Density-matrix bounds for HNC⁺ as C–N–H bends, (5e, 5o)

The model geometry is linear, with these bond lengths in Å: C–N 1.14; N–H 1.03. From there the angle C–N–H is set to θ = 90°, 105°, 120°, 135°, 150°, 165° and 180°. At each point H is the Coulomb Hamiltonian of 5 electrons in the 5 natural orbitals of a ²A′ CASSCF/cc-pVDZ solution, with 4 inner orbitals (4 a′) kept full. This finite model is defined by its integrals in double precision, and its lower bounds say nothing about the continuum.

Orbitals at 165° (Cs labels; main atomic weights):
1 (a″): π(C–N); N 2p 60%, C 2p 39%
2 (a′): in-plane π(C–N); N 2p 60%, C 2p 38%
3 (a′): on C; C 2s 50%, C 2p 48%
4 (a′): in-plane π*(C–N); C 2p 60%, N 2p 38%
5 (a″): π*(C–N); C 2p 60%, N 2p 39%

E(θ) is H's lowest doublet eigenvalue, in millihartree (mEh) from −92.454 hartree. The correlation energy will mean its depth below Φ, the high-spin determinant of these orbitals with most weight in that state. How do the lower bounds hold up along this path, and what do they prove about its shape?

Energy bounds are rounded outwards (lower ones down, upper ones up). The gaps and percentages that follow come from the printed numbers.

⟨H⟩ is linear in the one- and two-electron density matrices (the moments), so its minimum under conditions that every state obeys is a lower bound, here certified in interval arithmetic. The minimizing moments are called the optimum. With annihilators a, occupations n = a†a and their total N, ⟨B†B⟩ ≥ 0 for any linear combination B of monomials aa (D), a†a† (Q) or a†a (G). For aaa (T1) or a†aa (T2), the three-electron terms cancel in ⟨B†B + BB†⟩ ≥ 0. With S_z = S = 1/2, the sum rules are ⟨X(N↑ − 3)⟩ = ⟨X(N↓ − 2)⟩ = ⟨XS₊⟩ = 0 for X = 1 or a†a.

Full CI gives the trial state Ψ (²A′), which is numerically exact, so the gaps below are the lower bounds' own slack.
θ | natural occupations | weight of Φ | correlation energy | E ≤
90° | 1.93 1.93 1.01 0.08 0.06 | 0.93 | 88.3 | −30.017
105° | 1.92 1.92 1.01 0.08 0.07 | 0.92 | 94.9 | −52.831
120° | 1.92 1.91 1.00 0.08 0.08 | 0.91 | 98.2 | −71.076
135° | 1.92 1.91 1.00 0.08 0.08 | 0.91 | 98.8 | −83.968
150° | 1.92 1.92 1.00 0.08 0.08 | 0.91 | 97.7 | −91.987
165° | 1.92 1.92 1.00 0.08 0.08 | 0.91 | 96.3 | −96.132
180° | 1.92 1.92 1.00 0.08 0.08 | 0.91 | 95.7 | −97.368

Lower bounds, with each gap as a share of the correlation energy:
θ | DQ | DQG | DQG+T1 | DQG+T1+T2
90° | −245 (243%) | −34.83 (5.5%) | −31.928 (2.2%) | −30.531 (0.58%)
105° | −285 (245%) | −58.23 (5.7%) | −55.03 (2.3%) | −53.490 (0.69%)
120° | −310 (243%) | −76.62 (5.6%) | −73.42 (2.4%) | −71.826 (0.76%)
135° | −324 (243%) | −89.32 (5.4%) | −86.35 (2.4%) | −84.769 (0.81%)
150° | −330 (244%) | −96.94 (5.1%) | −94.34 (2.4%) | −92.816 (0.85%)
165° | −332 (245%) | −100.68 (4.7%) | −98.45 (2.4%) | −96.969 (0.87%)
180° | −332 (245%) | −101.72 (4.5%) | −99.66 (2.4%) | −98.201 (0.87%)
mean seconds | 0.03 | 0.06 | 0.1 | 0.5

Next is the DQG optimum, uncertified. An eigenvalue is the least value of a condition's mean square over B with coefficients of norm 1 (– if above −10⁻⁵).
θ | DQG gap | largest difference from Ψ's occupations | T1 eigenvalue | T2 eigenvalue | gap closed by T1
90° | 4.813 | 0.011 | −0.0081 | −0.013 | 60%
105° | 5.399 | 0.013 | −0.0090 | −0.015 | 59%
120° | 5.544 | 0.012 | −0.0094 | −0.015 | 58%
135° | 5.352 | 0.012 | −0.0092 | −0.014 | 55%
150° | 4.953 | 0.012 | −0.010 | −0.013 | 52%
165° | 4.548 | 0.011 | −0.011 | −0.012 | 49%
180° | 4.352 | 0.011 | −0.0099 | −0.011 | 47%

At 90°, Ψ has the leading weights |22100⟩ 0.926, |20120⟩ 0.019, |11111⟩ 0.017 (digits are occupations of that point's natural orbitals, in order). The DQG optimum violates T1, for example on orbitals 3 [on C] and 5 [in-plane π*(C–N)]. Take B₁ = a₅↓a₅↑a₃↑ and B₂ = a₅↑a₃↓a₃↑ (braces are anticommutators).
rounded mean of | Ψ | DQG
{B₁†, B₁} = n₃↑n₅↑n₅↓ + (1−n₃↑)(1−n₅↑)(1−n₅↓) = 1 − n₃↑ − n₅↑ − n₅↓ + n₃↑n₅↑ + n₃↑n₅↓ + n₅↑n₅↓ | 0.022 | 0.020
{B₂†, B₂} = n₃↑n₃↓n₅↑ + (1−n₃↑)(1−n₃↓)(1−n₅↑) | 0.005 | 0.000
{B₁†, B₂} = −[n₃↑n₅↑ − (1−n₃↑)(1−n₅↑)]a†₅↓a₃↓ = (1 − n₃↑ − n₅↑)a†₅↓a₃↓ | 0.008 | 0.010
In the last column B₂ has a mean square of about zero, which by Cauchy–Schwarz leaves no room for such a cross term. For B = B₁ − 2B₂, ⟨B†B + BB†⟩ = 0.020 + 4×0.000 − 4×0.010 = −0.020, against 0.010 in Ψ. Alone, this 2×2 block, the better of two tried, gives E ≥ −34.69, closing 2.9% of the gap.

At 120°, where the DQG gap is largest in mEh, Ψ has the leading weights |22100⟩ 0.911, |20120⟩ 0.022, |11111⟩ 0.022. The DQG optimum violates T1, for example on orbitals 3 [on C] and 4 [in-plane π*(C–N)]. For B = a₄↓a₃↓a₃↑, {B†, B} = n₃↑n₃↓n₄↓ + (1−n₃↑)(1−n₃↓)(1−n₄↓) = 1 − n₃↑ − n₃↓ − n₄↓ + n₃↑n₃↓ + n₃↑n₄↓ + n₃↓n₄↓ has the mean 0.001 in Ψ, but −0.004 in that optimum. Alone, this inequality gives E ≥ −76.50, closing 2.2% of the gap.

That optimum also violates T2, for example on orbitals 2 [in-plane π(C–N)], 3 [on C] and 4 [in-plane π*(C–N)]. Take B₁ = a†₂↓a₄↓a₃↑ and B₂ = a†₂↓a₃↓a₃↑.
rounded mean of | Ψ | DQG
{B₁†, B₁} = (1−n₂↓)n₃↑n₄↓ + n₂↓(1−n₃↑)(1−n₄↓) = n₂↓ − n₂↓n₃↑ − n₂↓n₄↓ + n₃↑n₄↓ | 0.042 | 0.037
{B₂†, B₂} = (1−n₂↓)n₃↑n₃↓ + n₂↓(1−n₃↑)(1−n₃↓) | 0.006 | 0.001
{B₁†, B₂} = [(1−n₂↓)n₃↑ − n₂↓(1−n₃↑)]a†₄↓a₃↓ = −(n₂↓ − n₃↑)a†₄↓a₃↓ | −0.013 | −0.015
In the last column the cross term's size exceeds the Cauchy–Schwarz limit √(0.037×0.001) = 0.006. For B = B₁ + 2B₂, ⟨B†B + BB†⟩ = 0.037 + 4×0.001 − 4×0.015 = −0.019, against 0.014 in Ψ. Alone, this 2×2 block gives E ≥ −76.53, closing 1.6% of the gap.

At 165°, Ψ has the leading weights |22100⟩ 0.911, |11111⟩ 0.023, |20120⟩ 0.019. The DQG optimum violates T2, for example on orbitals 1 [π(C–N)], 2 [in-plane π(C–N)] and 3 [on C]. For B = a†₃↑a₂↓a₁↓, {B†, B} = n₁↓n₂↓(1−n₃↑) + (1−n₁↓)(1−n₂↓)n₃↑ = n₃↑ + n₁↓n₂↓ − n₁↓n₃↑ − n₂↓n₃↑ has the mean 0.005 in Ψ, but −0.006 in that optimum. Alone, this inequality gives E ≥ −100.54, closing 3.1% of the gap.

That optimum also violates T1, for example on orbitals 3 [on C] and 4 [in-plane π*(C–N)]. For B = a₄↓a₃↓a₃↑, {B†, B} = n₃↑n₃↓n₄↓ + (1−n₃↑)(1−n₃↓)(1−n₄↓) = 1 − n₃↑ − n₃↓ − n₄↓ + n₃↑n₃↓ + n₃↑n₄↓ + n₃↓n₄↓ has the rounded mean 0.000 in Ψ, but −0.005 in that optimum. Alone, this inequality gives E ≥ −100.57, closing 2.4% of the gap.

One point's lower bound and another's upper bound enclose E(90°) − E(180°), which the trial energies put at 67.351.
conditions | at least | at most | width over that
DQG | −34.83 − (−97.368) = 62.538 | −30.017 − (−101.72) = 71.703 | 14%
DQG+T1 | −31.928 − (−97.368) = 65.44 | −30.017 − (−99.66) = 69.643 | 6.2%
DQG+T1+T2 | −30.531 − (−97.368) = 66.837 | −30.017 − (−98.201) = 68.184 | 2.0%
DQG+T1+T2 proves that 180° is the lowest of these points in this orbital space, whereas DQG+T1 cannot rule out 165°.